A correlation in the repulsive lattice gas on a three-dimensional net with coordination 4 and 5

The infinite net has sites A, B, C and D in each cell (x,y,z). The bonds are A–B, A–B(0,−1,0), A–C, A–C(−1,0,0), A–C(0,0,−1), B–D, B–D(−1,0,0), B–D(0,0,−1), C–D and their translates, where a bare letter means cell 0. Each site holds n = 0 or 1 particles. The Boltzmann weight has a factor (1/3)^(nᵢnⱼ) for each bond and (2/3)^nᵢ for each site. Bound ⟨nᵢnⱼ⟩ on sites B and D(0,0,−1), averaged over the lattice's symmetries, in any periodic Gibbs state.

Bounds are rounded outwards (lower ones down, upper ones up), and the gaps between them come from the printed numbers.

Averaging over lattice symmetries keeps a state Gibbs. In a Gibbs state any finite set of free sites has Boltzmann probabilities given its boundary (the Dobrushin–Lanford–Ruelle equations), but the boundary's distribution is unknown. So any quantity's average lies between its least and greatest conditional mean, and terms that average to zero by symmetry may be added to it first. The tables give these conditional means, with one boundary state for each distinct row of means, and in each ⟨X⟩ is the wanted average.

Let site 0 = A be free, with the boundary 1 = B, 2 = B(0,−1,0), 3 = C, 4 = C(−1,0,0), 5 = C(0,0,−1). Take X = (n₀n₃ + n₀n₄ + n₀n₅)/3, Y = n₀ and V = (n₁ + n₂)/2. By symmetry ⟨Y⟩ = ⟨V⟩.
boundary | odds 0:1 | X | Y | V | X − (1/22)(Y − V)
00000 | 3:2 | 0 | 2/5 | 0 | −0.018
00001 | 9:2 | 2/33 | 2/11 | 0 | 0.052
00011 | 27:2 | 4/87 | 2/29 | 0 | 0.043
00111 | 81:2 | 2/83 | 2/83 | 0 | 0.023
01000 | 9:2 | 0 | 2/11 | 1/2 | 0.014
01001 | 27:2 | 2/87 | 2/29 | 1/2 | 0.043
01011 | 81:2 | 4/249 | 2/83 | 1/2 | 0.038
01111 | 243:2 | 2/245 | 2/245 | 1/2 | 0.031
11000 | 27:2 | 0 | 2/29 | 1 | 0.042
11001 | 81:2 | 2/249 | 2/83 | 1 | 287/5478
11011 | 243:2 | 4/735 | 2/245 | 1 | 0.051
11111 | 729:2 | 2/731 | 2/731 | 1 | 0.048
X is least at 00000, 01000 and 11000, so ⟨X⟩ ≥ 0. X − (1/22)(Y − V) is greatest at 11001, so ⟨X⟩ ≤ 287/5478.

Let sites 0 = C(−1,0,0) and 1 = A be free, with the boundary 2 = A(−1,0,0), 3 = A(−1,0,1), 4 = D(−1,0,0), 5 = B, 6 = B(0,−1,0), 7 = C, 8 = C(0,0,−1). Take X = n₀n₁, Y = (n₀n₂ + n₀n₃)/2, V = n₀ and W = n₄. By symmetry ⟨X⟩ = ⟨Y⟩ and ⟨V⟩ = ⟨W⟩.
boundary | odds 00:01:10:11 | X | Y | V | W | X − (1/68)(X − Y) − (1/1467)(V − W) | X − (23/79)(X − Y) − (1/49)(V − W)
0000000 | 27:18:18:4 | 4/67 | 0 | 22/67 | 0 | 0.059 | 0.03562
0000001 | 81:18:54:4 | 4/157 | 0 | 58/157 | 0 | 0.025 | 0.011
0000011 | 243:18:162:4 | 4/427 | 0 | 166/427 | 0 | 0.009 | −0.001
0000111 | 729:18:486:4 | 4/1237 | 0 | 0.396 | 0 | 0.003 | −0.006
0001111 | 2187:18:1458:4 | 4/3667 | 0 | 0.399 | 0 | 0.0008 | −0.007
0010000 | 81:54:18:4 | 4/157 | 0 | 22/157 | 1 | 0.026 | 0.0356
0010001 | 243:54:54:4 | 4/355 | 0 | 58/355 | 1 | 0.012 | 0.025
0010011 | 729:54:162:4 | 4/949 | 0 | 166/949 | 1 | 0.005 | 0.020
0010111 | 2187:54:486:4 | 4/2731 | 0 | 0.179 | 1 | 0.002 | 0.018
0011111 | 6561:54:1458:4 | 4/8077 | 0 | 0.181 | 1 | 0.001 | 0.017
0100000 | 81:54:18:4 | 4/157 | 11/157 | 22/157 | 0 | 0.026 | 0.0356
0100001 | 243:54:54:4 | 4/355 | 29/355 | 58/355 | 0 | 0.012 | 0.028
0100011 | 729:54:162:4 | 4/949 | 83/949 | 166/949 | 0 | 0.005 | 0.025
0100111 | 2187:54:486:4 | 4/2731 | 0.0897 | 0.1794 | 0 | 0.003 | 0.023
0101111 | 6561:54:1458:4 | 4/8077 | 0.091 | 0.181 | 0 | 0.002 | 0.023
0110000 | 243:162:18:4 | 4/427 | 11/427 | 22/427 | 1 | 0.010 | 0.033
0110001 | 729:162:54:4 | 4/949 | 29/949 | 58/949 | 1 | 0.005 | 0.031
0110011 | 2187:162:162:4 | 4/2515 | 83/2515 | 0.066 | 1 | 0.003 | 0.030
0110111 | 6561:162:486:4 | 4/7213 | 0.034 | 0.068 | 1 | 0.002 | 0.029
0111111 | 19683:162:1458:4 | 4/21307 | 0.034 | 0.069 | 1 | 0.001 | 0.029
1100000 | 243:162:18:4 | 4/427 | 22/427 | 22/427 | 0 | 0.010 | 0.021
1100001 | 729:162:54:4 | 4/949 | 58/949 | 58/949 | 0 | 0.005 | 0.020
1100011 | 2187:162:162:4 | 4/2515 | 0.066 | 0.066 | 0 | 0.002 | 0.019
1100111 | 6561:162:486:4 | 4/7213 | 0.0679 | 0.0679 | 0 | 0.001 | 0.019
1101111 | 19683:162:1458:4 | 4/21307 | 0.069 | 0.069 | 0 | 0.001 | 0.019
1110000 | 729:486:18:4 | 4/1237 | 22/1237 | 22/1237 | 1 | 0.004 | 0.028
1110001 | 2187:486:54:4 | 4/2731 | 58/2731 | 58/2731 | 1 | 0.002 | 0.027
1110011 | 6561:486:162:4 | 4/7213 | 0.023 | 0.023 | 1 | 0.002 | 0.027
1110111 | 19683:486:486:4 | 4/20659 | 0.024 | 0.024 | 1 | 0.001 | 0.027
1111111 | 59049:486:1458:4 | 4/60997 | 0.024 | 0.024 | 1 | 0.001 | 0.027
X − (1/68)(X − Y) − (1/1467)(V − W) is least at 0001111, so ⟨X⟩ ≥ 0.0008. X − (23/79)(X − Y) − (1/49)(V − W) is greatest at 0000000, so ⟨X⟩ ≤ 0.0357.

Using every such identity gives a linear program for the boundary states' probabilities. Each row below adds one set of free sites, which replaces any that it contains. Gaps are relative to |⟨nᵢnⱼ⟩|, which is 0.0225 at the last row's midpoint.
region added | unknowns | ⟨nᵢnⱼ⟩ ≥ | ⟨nᵢnⱼ⟩ ≤ | gap | time
each single site | 24 | 0.002 | 0.037 | 156% | 0.01 s
C, D | 29 | 0.004 | 0.034 | 133% | 0.01 s
C(−1,0,0), A | 93 | 0.017 | 0.030 | 58% | 0.02 s
B(0,−1,0), A | 139 | 0.017 | 0.029 | 53% | 0.03 s
C(−1,0,0), D(−1,0,0), A | 190 | 0.0190 | 0.0269 | 35% | 0.02 s
C(0,0,−1), C(−1,0,0), A | 478 | 0.0196 | 0.0248 | 23% | 0.2 s
C(−1,0,0), D(−1,0,0), A, B | 622 | 0.0197 | 0.0246 | 22% | 0.4 s
C(0,0,−1), C(−1,0,0), A, B, C | 750 | 0.0197 | 0.0245 | 21% | 0.8 s
C(0,0,−1), D(0,0,−1), C(−1,0,0), D(−1,0,0), A, B | 1,582 | 0.0205 | 0.0244 | 17% | 7 s

In row 6, the range is [0.0001, 0.0480] from one region and its own symmetries alone, [0.0161, 0.0356] with identities between single sites and [0.0191, 0.0254] with those between pairs. The largest shifts, in total variation, that each neighbour alone can cause in a site's distribution sum to as much as 5×12/55 ≈ 1.09, so Dobrushin's criterion does not apply. With the weight (1/3)^(nᵢnⱼ) changed to w^(nᵢnⱼ), row 6 gives [0.0047, 0.0082] at w = 1/8, [0.0090, 0.0137] at w = 1/5, [0.0388, 0.0430] at w = 1/2 and [0.0659, 0.0683] at w = 2/3.